Size consistency of a 2-RDM bound: the out-of-plane π electrons of the singlet [CH]SCl, far from a copy

A. The singlet CHClS (SMILES [CH]SCl). Bond lengths in Å: C–S 1.54. We keep 4 electrons in 3 localized RHF/6-31G orbitals, and freeze the other 36. Filled in the mean field: 1 = π(C–S), 2 = p(Cl). Empty: 3 = π*(C–S).

B is a copy of A, with orbitals 4, 5 and 6.

H = Σ h_pq E_pq + ½ Σ (pq|rs)(E_pq E_rs − δ_qr E_ps), where E_pq = a_p†a_q + b_p†b_q, and a and b annihilate up and down electrons. Our bounds are for this finite model, defined by these rounded integrals, with h_pq = h_qp, (pq|rs) = (qp|rs) = (rs|pq) and all others zero. All energies are in millihartree.
h11 = −1357, h22 = −1383, h33 = −941, h44 = −1357, h55 = −1383, h66 = −941, h12 = −46, h13 = 94, h23 = −14, h45 = −46, h46 = 94, h56 = −14
(11|11) = 432, (11|22) = 207, (11|33) = 380, (22|22) = 518, (22|33) = 179, (33|33) = 509, (44|44) = 432, (44|55) = 207, (44|66) = 380, (55|55) = 518, (55|66) = 179, (66|66) = 509
(12|12) = 2, (13|13) = 95, (23|23) = 6, (45|45) = 2, (46|46) = 95, (56|56) = 6
(11|12) = −2, (11|13) = −39, (11|23) = −13, (22|12) = 7, (22|13) = −27, (22|23) = 33, (33|12) = −12, (33|13) = 84, (33|23) = −28, (44|45) = −2, (44|46) = −39, (44|56) = −13, (55|45) = 7, (55|46) = −27, (55|56) = 33, (66|45) = −12, (66|46) = 84, (66|56) = −28
(12|13) = −8, (12|23) = 1, (13|23) = −11, (45|46) = −8, (45|56) = 1, (46|56) = −11

A and B are so far apart that they don't interact, but we treat them as one system, with one electron removed, so N = 7. Does the error of a lower bound add over the two, and how cheaply can we bound the energy E of the lowest doublet to within 0.3, using no density matrix that covers a whole molecule? The variational 2-RDM (two-electron reduced density matrix) lower bound, or bootstrap, is a semidefinite program. Its unknowns are the one- and two-body moments (expectation values), and it minimizes ⟨H⟩ under conditions that the true state meets. The moments that it finds, the minimizer, need not be those of any state. They can be taken real, and averaged over spin rotations, the changes of orbitals' signs that leave H unchanged and a common phase of A's orbitals. For an open shell, averaging over rotations makes the program smaller but the bound weaker. We start with the sum rules ⟨N⟩ = 7, ⟨E_pq N⟩ = 7⟨E_pq⟩ and ⟨S²⟩ = ¾, and with ⟨O†O⟩ ≥ 0 for every O that removes two electrons (the P condition), adds two (Q) or moves one (G). At each step we try further conditions, going on to larger ones, up to a limit, if none gains much. We shortlist them by their results, and from that list keep the cheapest that meets the target, or else the cheapest that gains at least half as much as the best.

For orbital 1, say, n1 = E11, m1 = 2 − n1, q1 = n1 − 1, S1 is its spin, and z1, s1 and d1 project on zero, single and double occupation. A configuration lists the number of electrons in each orbital. The upper bound comes from a trial state, here an equal mixture of the two degenerate lowest doublet eigenvectors, at −7002.745. Its main configurations, with their weights rounded down, are 220210 40.0%, 210220 40.0%, 220120 8.2%, 120220 8.2%, 022210 0.71%, 210022 0.71%. Numbers are computed in floating point unless they are called proved. Proved bounds are rounded outwards. Unproved energies and gains can be off by 1 in their last digit, as we round them so that they add up. Working uses the printed numbers, an expectation value given without working uses the unrounded moments, and a 0 may be a small number rounded.

The best way to share the electrons is A with 3 electrons and spin ½, at −3283.436, and B with 4 electrons and spin 0, at −3719.309, or the reverse. On each alone, P, Q and G leave gaps of 0.366 and 0.000, which add up to 0.366. H has no terms that link A and B, so equally good minimizers can differ in the moments that do, and a difference or violation there may cost no energy.

Step 1. P, Q and G give −7020.246, which leaves a gap of 17.501. We show a few of the moments, rounded, in units of 10⁻³. We mostly pick ones that differ a lot from the trial state's, or that a test below depends on.
moment | meaning | trial state | minimizer
m1 | holes in π(C–S) of A | 113 | 166
m4 | holes in π(C–S) of B | 113 | 166
m1n3 | holes in π(C–S) of A times electrons in π*(C–S) of A | 53 | 107
m1q2 | holes in π(C–S) of A times excess electrons in p(Cl) of A | 104 | 163
m4n6 | holes in π(C–S) of B times electrons in π*(C–S) of B | 53 | 107
m4q5 | holes in π(C–S) of B times excess electrons in p(Cl) of B | 104 | 163
E31² | a pair from π(C–S) of A to π*(C–S) of A | −207 | −287
Against the trial state, the minimizer changes the terms of H that move no electrons by +3.75. Among the others, it saves most on moving a pair from π(C–S) of A to π*(C–S) of A (−7.66), then a pair from π(C–S) of B to π*(C–S) of B (−7.66).

From the trial state to the minimizer, A's mean number of electrons goes 3.5000 → 3.5000, its variance 0.2500 → 0.1167 and its squared spin 0.3750 → 0.3835. A's energy changes by −8.7503, and B's by −8.7503.

At each step we separately build a bound on each molecule's own energy, and may reserve a numbered test for one of them, even if other kinds of test promise more. To find the other numbered tests, we scan thousands of simple inequalities at the minimizer, and pick a few that it breaks, favouring short ones with a large estimated gain.

(1) X = q5 + n6 − m4, the electrons in molecule B less 3, takes integer values, so X² ≥ X.
⟨X⟩ = ⟨q5 + n6 − m4⟩ = 603 + 63 − 166 = 500
⟨X²⟩ = ⟨1 + m4 + n6 + 2 z4 − s5 + 2 d6 − 2 m4q5 − 2 m4n6 + 2 q5n6⟩ = 1000 + 166 + 63 + 2(22) − 393 + 2(27) − 2(163) − 2(107) + 2(−13) = 368
⟨½X(X − 1)⟩ = ½(368) − ½(500) = −66, which is impossible. The trial state gives 0.

(2) An odd number of electrons in π(C–S) of A and π*(C–S) of A leaves a net spin. With Y = m1 − 2 q2 − n3 + 1 and T = S1 + S3, Y + 2Tz is odd, so its square is at least 1, and averaging over rotations gives 3Y² + 4T² ≥ 3.
⟨Y²⟩ = ⟨5 + 3 m1 − 4 q2 − n3 + 2 z1 − 4 s2 + 2 d3 − 4 m1q2 − 2 m1n3 + 4 q2n3⟩ = 5000 + 3(166) − 4(603) − 63 + 2(22) − 4(393) + 2(27) − 4(163) − 2(107) + 4(−13) = 631
⟨T²⟩ = ⟨¾ s1 + ¾ s3 + 2 S1·S3⟩ = ¾(122) + ¾(8) + 2(−1) = 95.5
⟨3Y² + 4T² − 3⟩ = 3(631) + 4(95.5) − 3000 = −725, which is impossible. The trial state gives 10.2.

(3) Let F be the part of H on molecule A.
Diagonalizing it for each number of electrons and spin that can occur there, and rounding down to eighths, shows that F is at least: (0, 0) 0, (1, ½) −1422.875, (2, 0) −2568.375, (2, 1) −2547.375, (3, ½) −3283.5, (3, 3/2) −3018, (4, 0) −3719.375, (4, 1) −3515.125, (5, ½) −3647.75, (6, 0) −3045.
With X = n1 + n2 + n3 − 3, it follows that F ≥ L = −3283.5 − 436 X. This is a subsystem constraint.
As plain numbers, the minimizer has ⟨F⟩ = −3510.12 and ⟨X⟩ = 0.5, so ⟨F − L⟩ = −3510.12 + 3283.5 + 436(0.5) = −8.62, which is impossible. The trial state gives 0.13.

Erdahl's T1 condition is ⟨O†O + OO†⟩ ≥ 0 for any sum O of products of three annihilators. The three-body terms cancel. T2 is like T1, but for products of a creator followed by two annihilators. Braces limit O to some orbitals. Three sets in braces give the orbitals for each of O's three factors. Doublet or quartet limits O to that spin.
A condition's cost is its number of Lagrange multipliers: one for an equation or inequality, and r(r + 1)/2 for each spin block with r rows, which makes 2034 for P, Q and G. Its least eigenvalue is that of its matrix at the current minimizer, in the moments' units, with a row for each distinct product of operators. Its gain is the rise in the bound when we add it and solve again.
We usually include T1 or T2 on one whole molecule, drawn at random. To search for good orbitals for another condition, we estimate the gains of many choices, solve with up to three of the most promising, and list the best. Other candidates may just take the orbitals of a numbered test. In all we solve with 15 conditions, and list 9.
condition | cost | least eigenvalue | gain
(3) alone | 1 | – | 8.150
(2) alone | 1 | – | 9.624
(1) alone | 1 | – | 14.725
T1 on {2}{1,2}{2,3} | 11 | −20 | 9.972
(1) for every choice of orbitals | 20 | – | 14.910
T1 on {1,2,3} | 37 | −23 | 12.976
quartet T2 on {2,3,6} | 45 | −0.94 | 0.000
(2) for every choice of orbitals | 60 | – | 12.613
T2 on {4,5,6}†{3}{1,2,3} | 141 | −13 | 1.644
We keep (1) alone, and the gap falls to 2.776.

Step 2. The unit is now 10⁻⁴.
moment | meaning | trial state | minimizer
m4n6 | holes in π(C–S) of B times electrons in π*(C–S) of B | 533 | 631
n3n6 | electrons in π*(C–S) of A times electrons in π*(C–S) of B | 7 | 215
S1·S2 | spin correlation of π(C–S) of A and p(Cl) of A | −2 | −47
S1·S5 | spin correlation of π(C–S) of A and p(Cl) of B | 0 | 43
E31² | a pair from π(C–S) of A to π*(C–S) of A | −2066 | −2220

A's mean number of electrons goes 3.5000 → 3.5000, its variance 0.2500 → 0.2500 and its squared spin 0.3750 → 0.3608. A's energy changes by −1.388, and B's by −1.388.

(4) An odd number of electrons in p(Cl) of A and p(Cl) of B leaves a net spin. With Y = q2 − 2 m4 + q5 + 2 n6 − 1 and T = S2 − S5, Y + 2Tz is odd, so 3Y² + 4T² ≥ 3.
⟨Y²⟩ = ⟨3 − 2 q2 + 8 m4 − 2 q5 − s2 + 8 z4 − s5 + 8 d6 − 4 q2m4 + 2 q2q5 + 4 q2n6 − 4 m4q5 − 8 m4n6 + 4 q5n6⟩ = 30000 − 2(5929) + 8(1255) − 2(5929) − 4035 + 8(139) − 4035 + 8(153) − 4(1052) + 2(1866) + 4(82) − 4(1152) − 8(631) + 4(218) = 1658
⟨T²⟩ = ⟨¾ s2 + ¾ s5 − 2 S2·S5⟩ = ¾(4035) + ¾(4035) − 2(−1) = 6054.5
⟨3Y² + 4T² − 3⟩ = 3(1658) + 4(6054.5) − 30000 = −808, which is impossible. The trial state gives 103.

(5) Let T = S1 + S2 + S3, the spin of molecule A, and R = S − T. They must couple to spin ½, so T·S = ½(S² + T² − R²) is 0 if T² = 0, and otherwise has these ranges: T² = ¾, −¼ to ¾; T² = 2, −½ to 1; T² = 15/4, −¾ to 5/4. So T² − T·S ≥ 0.
⟨T·R⟩ = ⟨S1·S4 + S1·S5 + S1·S6 + S2·S4 + S2·S5 + S2·S6 + S3·S4 + S3·S5 + S3·S6⟩ = 9 + 43 + 10 + 43 + (−1) + 14 + 10 + 14 + (−1) = 141
With T·S = T² + T·R, ⟨T² − T·S⟩ = ⟨−T·R⟩ = −141, which is impossible. The trial state gives 0.

T2′ extends T2 by letting each of its two squares add its own single annihilators, on any of the same orbitals, to O.
We solve with 16 conditions, and list 10.
condition | cost | least eigenvalue | gain
(4) alone | 1 | – | 0.528
(5) alone | 1 | – | 0.313
(5) for every choice of orbitals | 10 | – | 0.313
(1) for every choice of orbitals | 20 | – | 0.185
T1 on {1,2,3} | 37 | −33 | 0.582
quartet T2 on {4,5,6} | 45 | −44 | 0.314
T2 on {5,6}†{4,5}{5,6} | 126 | −28 | 0.264
T1 on {4,6}{5,6}{2,4,5} | 130 | −54 | 0.770
T2′ on {4,5,6}†{5}{4,6} | 192 | −30 | 0.266
T1 on {2,4,5,6} | 220 | −55 | 0.770
The last addition has cut the gain of (1) for every choice of orbitals from 14.910 to 0.185. We keep (4) alone, and the gap falls to 2.248.

Step 3.
moment | meaning | trial state | minimizer
d6 | π*(C–S) of B doubly occupied | 129 | 152
m1n6 | holes in π(C–S) of A times electrons in π*(C–S) of B | 42 | 362
n3n6 | electrons in π*(C–S) of A times electrons in π*(C–S) of B | 7 | 368
S5·S6 | spin correlation of p(Cl) of B and π*(C–S) of B | −4 | −20
E31² | a pair from π(C–S) of A to π*(C–S) of A | −2066 | −2186

A's mean number of electrons goes 3.5000 → 3.5000, its variance 0.2500 → 0.2500 and its squared spin 0.3750 → 0.3682. A's energy changes by −1.124, and B's by −1.124.

(6) W = 3 S4·S6 + 2 S5·S6 vanishes unless π*(C–S) of B has an unpaired electron. If only orbital 4 has one too, W ≥ −9/4, and if only 5 has, W ≥ −3/2. If both have, W is 5/4 in the quartet and −5/4 ± ½√7 in the doublets. So, rounding down, W ≥ −(21/8) s6.
⟨(21/8) s6 + 3 S4·S6 + 2 S5·S6⟩ = (21/8)(23) + 3(−17) + 2(−20) ≈ −31, which is impossible. The trial state gives 36. Mixing in 31/67 ≈ 46% of the trial state would repair it, so alone it can close at most that much of the gap.

We solve with 25 conditions, and list 11.
condition | cost | least eigenvalue | gain
(6) alone | 1 | – | 0.033
T1 on {4,5,6} | 37 | −15 | 0.326
quartet T2 on {4,5,6} | 45 | −21 | 0.232
T2 on {4,6}†{6}{4,5} | 46 | −10 | 0.064
T2′ on {2,3}†{1}{3} | 58 | −6.0 | 0.042
T2′ on {5,6} | 81 | −6.5 | 0.017
(6) for every choice of orbitals | 120 | – | 0.072
T1 on {1,3}{2,3}{1,2,5} | 130 | −68 | 0.358
T1 on {2,4,5,6} | 220 | −69 | 0.358
quartet T2 on {2,4,5,6} | 300 | −22 | 0.259
T2′ on {5,6}†{4,5,6}{4,5,6} | 321 | −27 | 0.508
We keep T1 on {4,5,6}, and the gap falls to 1.922.

Step 4.
moment | meaning | trial state | minimizer
d3 | π*(C–S) of A doubly occupied | 129 | 135
q5 | excess electrons in p(Cl) of B | 5835 | 7070
s5 | p(Cl) of B singly occupied | 4149 | 2918
S2·S3 | spin correlation of p(Cl) of A and π*(C–S) of A | −4 | −22
E21 | an electron from π(C–S) of A to p(Cl) of A | 1907 | 2474
Against the trial state, the minimizer changes the terms of H that move no electrons by +2.62. Among the others, it saves most on moving an electron from π(C–S) of A to p(Cl) of A (−4.57), then a pair from π(C–S) of B to π*(C–S) of B (−2.38).

A's mean number of electrons goes 3.5000 → 3.3522, its variance 0.2500 → 0.2282 and its squared spin 0.3750 → 0.4759. A's energy changes by +62.919, and B's by −64.841.

(7) The spin of π*(C–S) of A can't pair fully with π(C–S) of A and p(Cl) of A at once. They have spin j ≤ 1, and its product with a spin ½ is at least −(j + 1)/2. So S3·(S1 + S2) ≥ −s3.
⟨s3 + S1·S3 + S2·S3⟩ = 17 + (−14) + (−22) = −19, which is impossible. The trial state gives 15.5.

(8) Let F be the part of H on molecule B.
Diagonalizing it for each number of electrons and spin that can occur there shows that F is at least: (0, 0) 0, (1, ½) −1422.875, (2, 0) −2568.375, (2, 1) −2547.375, (3, ½) −3283.5, (3, 3/2) −3018, (4, 0) −3719.375, (4, 1) −3515.125, (5, ½) −3647.75, (6, 0) −3045.
With X = n4 + n5 + n6 − 4 and T = S4 + S5 + S6, it follows that F ≥ L = −3719.5 − 242 X + 128 X² + 88 T².
As plain numbers, the minimizer has ⟨F⟩ = −3566.21, ⟨X⟩ = −0.3522, ⟨X²⟩ = 0.3522 and ⟨T²⟩ = 0.2642, so ⟨F − L⟩ = −3566.21 + 3719.5 + 242(−0.3522) − 128(0.3522) − 88(0.2642) ≈ −0.27, which is impossible. The trial state gives 0.13. So alone it can close at most 0.27/0.4 ≈ 68% of the gap.

A triangle inequality says that the probabilities of an occupation pattern on three spin orbitals and of its opposite have a nonnegative sum.
We solve with 12 conditions, and list 8.
condition | cost | least eigenvalue | gain
(8) alone | 1 | – | 0.058
T1 on {1,2,3} | 37 | −21 | 0.651
quartet T2 on {1,2,3} | 45 | −30 | 0.325
(7) for every choice of orbitals | 60 | – | 0.049
T1 on {1,2,3,5} | 220 | −71 | 0.651
T2′ on {5,6}†{4,5,6}{4,5,6} | 321 | −12 | 0.257
T2 on {1,2,3} | 423 | −33 | 0.730
all triangle inequalities | 440 | −35 | 0.157
We keep T1 on {1,2,3}, and the gap falls to 1.271.

Step 5.
moment | meaning | trial state | minimizer
m1n6 | holes in π(C–S) of A times electrons in π*(C–S) of B | 42 | 193
n3m4 | electrons in π*(C–S) of A times holes in π(C–S) of B | 42 | 193
n3n6 | electrons in π*(C–S) of A times electrons in π*(C–S) of B | 7 | 190
E31² | a pair from π(C–S) of A to π*(C–S) of A | −2066 | −2169
E64² | a pair from π(C–S) of B to π*(C–S) of B | −2066 | −2169

A's mean number of electrons goes 3.5000 → 3.5000, its variance 0.2500 → 0.2500 and its squared spin 0.3750 → 0.3750. A's energy changes by −0.6357, and B's by −0.6357.

We solve with 15 conditions, and list 7.
condition | cost | least eigenvalue | gain
T1 on {6}{1,2}{4,5} | 46 | −7.0 | 0.000
T1 on {2,4,5,6} | 220 | −8.4 | 0.000
quartet T2 on {1,2,3,5} | 300 | −1.8 | 0.020
T2 on {1,2,3} | 423 | −15 | 0.269
T2 on {4,5,6} | 423 | −15 | 0.269
T2′ on {1,2,3} | 606 | −19 | 0.521
T1 on {1,2,4,5,6} | 875 | −9.1 | 0.000
We keep T2 on {1,2,3}, and the gap falls to 1.002.

Step 6.
moment | meaning | trial state | minimizer
q2 | excess electrons in p(Cl) of A | 5835 | 6565
q5 | excess electrons in p(Cl) of B | 5835 | 5129
s2 | p(Cl) of A singly occupied | 4149 | 3421
E54 | an electron from π(C–S) of B to p(Cl) of B | 1907 | 2234
E31² | a pair from π(C–S) of A to π*(C–S) of A | −2066 | −2204

A's mean number of electrons goes 3.5000 → 3.5868, its variance 0.2500 → 0.2425 and its squared spin 0.3750 → 0.3099. A's energy changes by −38.161, and B's by +37.159.

Three-positivity is ⟨O†O⟩ ≥ 0 for every O with terms of degree one and three, with the three-body moments as new unknowns. Higher moments are chosen to make the least eigenvalue as large as possible, even where kept conditions share them.
We solve with 12 conditions, and list 5.
condition | cost | least eigenvalue | gain
quartet T2 on {1,4,5,6} | 300 | −2.1 | 0.025
T2′ on {4,5,6} | 606 | −21 | 0.586
T1 on {1,2,3,4,5} | 875 | −8.4 | 0.000
three-positivity on {4,5,6} | 1094 | −23 | 0.601
T1 on {2,3,6}{4,5,6}{1,3,5,6} | 1299 | −8.8 | 0.000
We keep T2′ on {4,5,6}, and the gap falls to 0.416.

We stop here, at our limit of six steps.

We can ask that a few orbitals have a positive reduced density matrix, with only the electron numbers and spins that the other orbitals can complete. Its higher moments are new unknowns, shared with any other condition on those orbitals.
In place of our additions, the density matrices of {1,2,3} and {4,5,6} would treat each molecule exactly, cost 208 and leave 0.000. Since H conserves A's number of electrons, we could also fix it with further sum rules, and take the least of the bounds for all possible numbers. For those nearest the trial state's, P, Q and G alone then give −6215.890 for 2, −7003.116 for 3, −7003.116 for 4 and −6215.890 for 5.

Our six additions cost 1105, and fall short of the target. Leaving out each addition in turn would lose 0.596, 0.000, 0.018, 0.246, 0.334 and 0.586. For comparison, P, Q and G would leave 1.292 with all of T1 at a cost of 2695, or 13.411 with all of T2′ at a cost of 30201.

For the member of the multiplet with Sz = S, which S₊ annihilates, instead of the average over rotations, P, Q and G alone would cost 5772 and leave an energy gap of 10.037.

For the conditions that we kept, the Lagrange multipliers write H as a constant plus terms with nonnegative expectation values (a sum-of-squares certificate, too long to print). Rounding them and the trial state, checking in exact arithmetic and rounding the result outwards proves −7003.162 ≤ E ≤ −7002.745.
Evaluating the certificate in the trial state shows where the remaining gap is, rounded so as to add up: 0.034 in P, 0.012 in Q, 0.121 in G, 0.038 in T1 on {1,2,3}, 0.190 in T2 on {1,2,3} and 0.021 in T2′ on {4,5,6}. The other conditions have under 0.001 each.